Testing six moments of three qubits

X, Y, Z are Pauli matrices. Does any state have these means?
  (a) ⟨Z₁X₂⟩ = 0.4, ⟨Z₁X₃⟩ = 1, ⟨Z₁Z₂⟩ = 0.4, ⟨Z₂X₃⟩ = 0.4, ⟨Z₁X₂Z₃⟩ = −0.4, ⟨Z₁Z₂Z₃⟩ = 0
  (b) ⟨Z₁X₂⟩ = 0.8, ⟨Z₁X₃⟩ = 0, ⟨Z₁Z₂⟩ = 0.1, ⟨Z₂X₃⟩ = 0.7, ⟨Z₁X₂Z₃⟩ = −0.5, ⟨Z₁Z₂Z₃⟩ = 0.1
  (c) ⟨Z₁X₂⟩ = 0, ⟨Z₁X₃⟩ = 0, ⟨Z₁Z₂⟩ = 0.4, ⟨Z₂X₃⟩ = −0.4, ⟨Z₁X₂Z₃⟩ = 0.4, ⟨Z₁Z₂Z₃⟩ = −0.2
  (d) ⟨Z₁X₂⟩ = −0.3, ⟨Z₁X₃⟩ = −0.1, ⟨Z₁Z₂⟩ = 0.3, ⟨Z₂X₃⟩ = 0.9, ⟨Z₁X₂Z₃⟩ = 0.3, ⟨Z₁Z₂Z₃⟩ = −0.4

(a) For A = x₁·Z₁ + x₂·Z₂ + x₃·iZ₁Y₂ + x₄·X₃ + x₅·X₂Z₃ with real x, every state has ⟨A†A⟩ = xᵀMx ≥ 0. Here Mᵢⱼ is the real part of ⟨Oᵢ†Oⱼ⟩, for the operators O in A:
  M₁₁ = 1; M₁₂ = ⟨Z₁Z₂⟩; M₁₃ = 0; M₁₄ = ⟨Z₁X₃⟩; M₁₅ = ⟨Z₁X₂Z₃⟩
  M₂₂ = 1; M₂₃ = ⟨Z₁X₂⟩; M₂₄ = ⟨Z₂X₃⟩; M₂₅ = 0
  M₃₃ = 1; M₃₄ = 0; M₃₅ = −⟨Z₁Z₂Z₃⟩
  M₄₄ = 1; M₄₅ = 0
  M₅₅ = 1
With the given numbers, M = [[1, 0.4, 0, 1, −0.4], [0.4, 1, 0.4, 0.4, 0], [0, 0.4, 1, 0, 0], [1, 0.4, 0, 1, 0], [−0.4, 0, 0, 0, 1]]. No principal 2 × 2 minor is negative. Completing squares,
  5xᵀMx = (1/5)(2x₂ + 5x₃)² + (1/5)(−2x₁ + 5x₅)² + (1/5)(5x₁ + 2x₂ + 5x₄)² + (17/5)x₂² − (4/5)x₁².

The squared forms are independent, so a negative coefficient makes xᵀMx negative for some x, and no state has these means. For example, A = 2Z₁ − 2X₃ + X₂Z₃ demands 9 − 8⟨Z₁X₃⟩ + 4⟨Z₁X₂Z₃⟩ ≥ 0, but 9 − 8 + 4·(−0.4) = −0.6.

(b) With the given numbers, M = [[1, 0.1, 0, 0, −0.5], [0.1, 1, 0.8, 0.7, 0], [0, 0.8, 1, 0, −0.1], [0, 0.7, 0, 1, 0], [−0.5, 0, −0.1, 0, 1]]. Completing squares,
  10xᵀMx = (1/10)(7x₂ + 10x₄)² + (1/10)(10x₁ + x₂ − 5x₅)² + (1/20)(10x₂ + 16x₃ + x₅)² + (1/2980)(−36x₃ + 149x₅)² − (482/149)x₃².

No state has these means: A = 2Z₂ − 2iZ₁Y₂ − X₃ demands 9 − 8⟨Z₁X₂⟩ − 4⟨Z₂X₃⟩ ≥ 0, but 9 − 8·0.8 − 4·0.7 = −0.2.

(c) With the given numbers, M = [[1, 0.4, 0, 0, 0.4], [0.4, 1, 0, −0.4, 0], [0, 0, 1, 0, 0.2], [0, −0.4, 0, 1, 0], [0.4, 0, 0.2, 0, 1]]. Completing squares,
  5xᵀMx = (1/5)(5x₃ + x₅)² + (1/5)(−2x₂ + 5x₄)² + (1/30)(5x₁ + 12x₅)² + (1/105)(10x₁ + 21x₂)² + (45/14)x₁².

No square has a negative coefficient, which proves nothing by itself. But the means are those of |↑↑↑⟩ − 2|↑↑↓⟩ + |↑↓↑⟩ + |↑↓↓⟩ + |↓↑↓⟩ + |↓↓↑⟩ − |↓↓↓⟩ (with Z = 1 on ↑), of squared norm 10.

(d) With the given numbers, M = [[1, 0.3, 0, −0.1, 0.3], [0.3, 1, −0.3, 0.9, 0], [0, −0.3, 1, 0, 0.4], [−0.1, 0.9, 0, 1, 0], [0.3, 0, 0.4, 0, 1]]. Completing squares,
  10xᵀMx = (1/10)(−3x₂ + 10x₃ + 4x₅)² + (1/10)(−x₁ + 9x₂ + 10x₄)² + (1/100)(39x₁ + 10x₂ + 12x₅)² + (6/725)(−7x₁ + 29x₅)² − (663/116)x₁².

No state has these means: A = Z₁ − 3Z₂ − iZ₁Y₂ + 3X₃ demands 20 − 6⟨Z₁Z₂⟩ + 6⟨Z₁X₃⟩ + 6⟨Z₁X₂⟩ − 18⟨Z₂X₃⟩ ≥ 0, but 20 − 6·0.3 + 6·(−0.1) + 6·(−0.3) − 18·0.9 = −0.4.